Bounds on ground-state correlations in the Hubbard model on the ladder with unequal legs at n = 1

Spin-½ electrons move on an infinite one-dimensional lattice with sites A and B in each cell. Each cell's bonds, with the far end's cell offset in brackets, are of three types:
  α (one leg): A–A(1), with t = 1
  β (the other leg): B–B(1), with t = 0.5
  γ (rungs): A–B, with t = 0.25
Each site has three bonds.

  H = −Σ_bonds t T_ij + Σ_sites (U/2) q_i²,

with T_ij = Σ_σ (c†_iσ c_jσ + h.c.) and q_i = n_i − 1. Here U = 8. There is n = 1 electron per site, and e is the ground-state energy per site. What can be proved about ⟨q(A0)²⟩ and ⟨S(B0)·S(B1)⟩, with S_i the spin at i, and about other local means, in any ground state averaged over the translations and point symmetries of H? Sites are named by position, so B1 is site B of cell 1.

Bounds and proved ranges are rounded outwards (lower ends down, upper ends up). Percentages and ratios come from the printed numbers.

Averaging also over spin rotations and the particle–hole symmetry changes none of the means bounded here. The state's expectation values (moments) have the given density, and obey four more kinds of constraint. Minimizing and maximizing a mean over all symmetric moments that do so is a semidefinite program, whose dual certifies the range.

Positivity: ⟨O†O⟩ ≥ 0 for every O on one bond, and for all linear combinations of the following. Operators are taken from windows: those of radius 0 to 2, counted in bonds, around the sites B0 B1 hold 2, 6 and 10 sites. The largest supplies c_i; b_i. That of radius 1 supplies S_i; {n_i, n_i²}; c_i c_i; c†_i c_j; c_i c_j; q_i c_j; S_i c_j; c†_i c_j c_j; S_i S_j; S_i c_l; q_i c_l; S_i b_j. Here a pair i, j is a bond; l is two bonds from i; b_iσ = (2n_i,−σ − 1)c_iσ. Adjoints and all spin components are included. Positivity is also imposed for all O on the sites A0 B0 A1 B1. These involve 738 moments and give e ≥ −0.2517.

Energy: a ground state lies below every trial state. Uncorrelated sites, filled at random so as to minimize just the on-site terms, have energy 0. A Hartree–Fock state in a doubled cell (local spins up to 0.49, hardly any net spin) gives e ≤ −0.1614. Matrix-product states of bond dimension 16, 40 and 100 give e ≤ −0.2028, −0.2094 and −0.2105. So the moments' energy is held below −0.2105.

Stationarity: ⟨[H, O]⟩ = 0 for every number-conserving O. A search among O of low degree gave 21 independent equations with no new moments. Of four simple examples, the three most violated without stationarity follow. We write P_ij = c†_i↑ c†_i↓ c_j↓ c_j↑ + h.c., X_ij = Σ_σ (c†_iσ c_jσ + h.c.)(n_i,−σ − ½), Y_ij = Σ_σ (c†_iσ c_jσ + h.c.)(n_i,−σ − n_j,−σ)², S_ij = ½ c†_i σ c_j + h.c. (σ being the Pauli matrices) and R_kij = c†_k↑ c†_k↓ (c_i↓ c_j↑ + c_j↓ c_i↑) + h.c.
O = Σ_σ (n_i,−σ − ½) c†_iσ c_jσ − h.c., with i = A2, j = A1, gives after merging equivalent terms
  −1 + 2⟨q(A1)²⟩ − ⟨q(A1) q(A2)⟩ + 4⟨S(A1)·S(A2)⟩ + 2⟨P(A1,A2)⟩ + 4⟨Y(A1,A2)⟩ + 0.25⟨X(A1,B2)⟩ + ⟨X(A0,A2)⟩ − 0.125⟨q(A2) T(A1,B2)⟩ + 0.5⟨S(A2)·S(A1,B2)⟩ + 0.25⟨R(A2,A1,B2)⟩ − 0.5⟨q(A2) T(A1,A3)⟩ + 2⟨S(A2)·S(A1,A3)⟩ + ⟨R(A2,A1,A3)⟩ = 0.
From the best trial state's unrounded means these terms are about −1.00, 0.15, 0.03, −1.58, 0.07, 2.34, 0.001, 0.03, 0.001, −0.004, 0.003, 0.03, −0.14 and 0.07, which cancel to two decimals. Without stationarity, the moments found at the lowest and highest ⟨q(A0)²⟩ make it −1.31 and 1.32.
O = Σ_σ (n_i,−σ − ½) c†_iσ c_jσ − h.c., with i = A0, j = B0, gives after merging equivalent terms
  −0.25 + 0.5⟨q(A0)²⟩ − 0.25⟨q(A0) q(B0)⟩ + ⟨S(A0)·S(B0)⟩ + 0.5⟨P(A0,B0)⟩ + 4⟨Y(A0,B0)⟩ + ⟨X(A0,B1)⟩ − ⟨q(A0) T(B0,A1)⟩ + 4⟨S(A0)·S(B0,A1)⟩ + 2⟨R(A0,B0,A1)⟩ = 0.
From the best trial state's unrounded means these terms are about −0.25, 0.04, 0.0003, −0.09, 0.0005, 0.29, 0.01, 0.01, −0.03 and 0.02, which cancel to two decimals. Without stationarity, the moments found at the lowest and highest ⟨q(A0)²⟩ make it −0.09 and 0.06.
O = Σ_σ (n_i,−σ − ½) c†_iσ c_jσ − h.c., with i = B0, j = A0, gives after merging equivalent terms
  −0.25 + 0.5⟨q(B0)²⟩ − 0.25⟨q(A0) q(B0)⟩ + ⟨S(A0)·S(B0)⟩ + 0.5⟨P(A0,B0)⟩ + 4⟨Y(A0,B0)⟩ + 2⟨X(B1,A0)⟩ − 0.5⟨q(B0) T(A0,B1)⟩ + 2⟨S(B0)·S(A0,B1)⟩ + ⟨R(B0,A0,B1)⟩ = 0.
From the best trial state's unrounded means these terms are about −0.25, 0.01, 0.0003, −0.09, 0.0005, 0.29, 0.02, 0.003, 0.005 and 0.01, which cancel to two decimals. Without stationarity, the moments found at the lowest and highest ⟨q(A0)²⟩ make it −0.07 and 0.04.

Stability: the state is a ground state of H − μN for some chemical potential μ, so ⟨O†[H − μN, O]⟩ ≥ 0. This is imposed for linear combinations of one-site operators from the window of radius 1. Particle–hole symmetry allows μ = 0, so they may add or remove particles. For Hermitian O it is the sum rule ⟨[O, [H, O]]⟩ ≥ 0:
  O = q(A0) gives 0.25⟨T(A0,B0)⟩ + 2⟨T(A0,A1)⟩ ≥ 0.

The table has the proved ranges as constraints are added, and then as some are weakened again.
constraints | ⟨q(A0)²⟩ | ⟨S(B0)·S(B1)⟩ | seconds
single bonds and energy | 0.001 to 0.506 | −0.750 to 0.250 | 0.1
positivity and energy | 0.027 to 0.187 | −0.500 to 0.187 | 4
+ stationarity | 0.045 to 0.147 | −0.487 to 0.185 | 4
+ stability | 0.045 to 0.147 | −0.487 to 0.185 | 4
all four, with the mean-field ceiling −0.1614 | 0.025 to 0.183 | −0.487 to 0.250 | 4
no energy ceiling | 0.000 to 0.203 | −0.487 to 0.250 | 4
no energy ceiling and no stability | 0.000 to 1.000 | −0.487 to 0.250 | 3
For ⟨q(A0)²⟩, stationarity narrows the range by 36%. With no ceiling it is 2.0 times as wide, and there stability cuts 80% of the range. For ⟨S(B0)·S(B1)⟩, stationarity narrows the range by 2.2%. The ceiling adds little.

With all constraints, the proved ranges are these, beside uncertified values.
mean | bonds apart | proved range | best trial state | mean field
⟨q(A0)²⟩ | 0 | 0.045 to 0.147 | 0.074 | 0.061
⟨q(B0)²⟩ | 0 | 0.003 to 0.041 | 0.022 | 0.017
⟨T(A0,A1)⟩ | 1 | 0.496 to 0.903 | 0.618 | 0.483
⟨T(B0,B1)⟩ | 1 | 0.034 to 0.418 | 0.332 | 0.247
⟨T(A0,B0)⟩ | 1 | −0.036 to 0.206 | 0.078 | 0.117
⟨S(B0)·S(B1)⟩ | 1 | −0.487 to 0.185 | −0.426 | −0.247
⟨S(A0)·S(A1)⟩ | 1 | −0.601 to −0.262 | −0.396 | −0.241
⟨S(A0)·S(B0)⟩ | 1 | −0.476 to 0.228 | −0.086 | −0.231
⟨S(B0)·S(B2)⟩ | 2 | −0.739 to 0.249 | 0.177 | 0.241
⟨S(A0)·S(B1)⟩ | 2 | −0.361 to 0.230 | 0.077 | 0.230
⟨q(B0) q(B1)⟩ | 1 | −0.020 to 0.004 | −0.010 | −0.008
⟨q(A0) q(B0)⟩ | 1 | −0.021 to 0.019 | −0.001 | −0.002
⟨q(A0) q(A1)⟩ | 1 | −0.080 to −0.006 | −0.034 | −0.029
⟨q(A0) q(B1)⟩ | 2 | −0.019 to 0.019 | −0.00009 | −0.00006
⟨q(B0) q(B2)⟩ | 2 | −0.017 to 0.015 | −0.0001 | −0.00003
⟨P(B0,B1)⟩ | 1 | −0.003 to 0.019 | 0.010 | 0.008

The sign of the spin correlation is antiferromagnetic for ⟨S(A0)·S(A1)⟩, and left open for ⟨S(B0)·S(B1)⟩, ⟨S(A0)·S(B0)⟩, ⟨S(B0)·S(B2)⟩ and ⟨S(A0)·S(B1)⟩. The ranges prove, for instance, ⟨q(A0)²⟩ > ⟨q(B0)²⟩ and ⟨T(A0,A1)⟩ > ⟨T(B0,B1)⟩. They exclude the mean-field value of ⟨T(A0,A1)⟩ and ⟨S(A0)·S(A1)⟩. The energy itself is known to 20% of the 0.2105 gained over the uncorrelated sites: −0.2517 ≤ e ≤ −0.2105.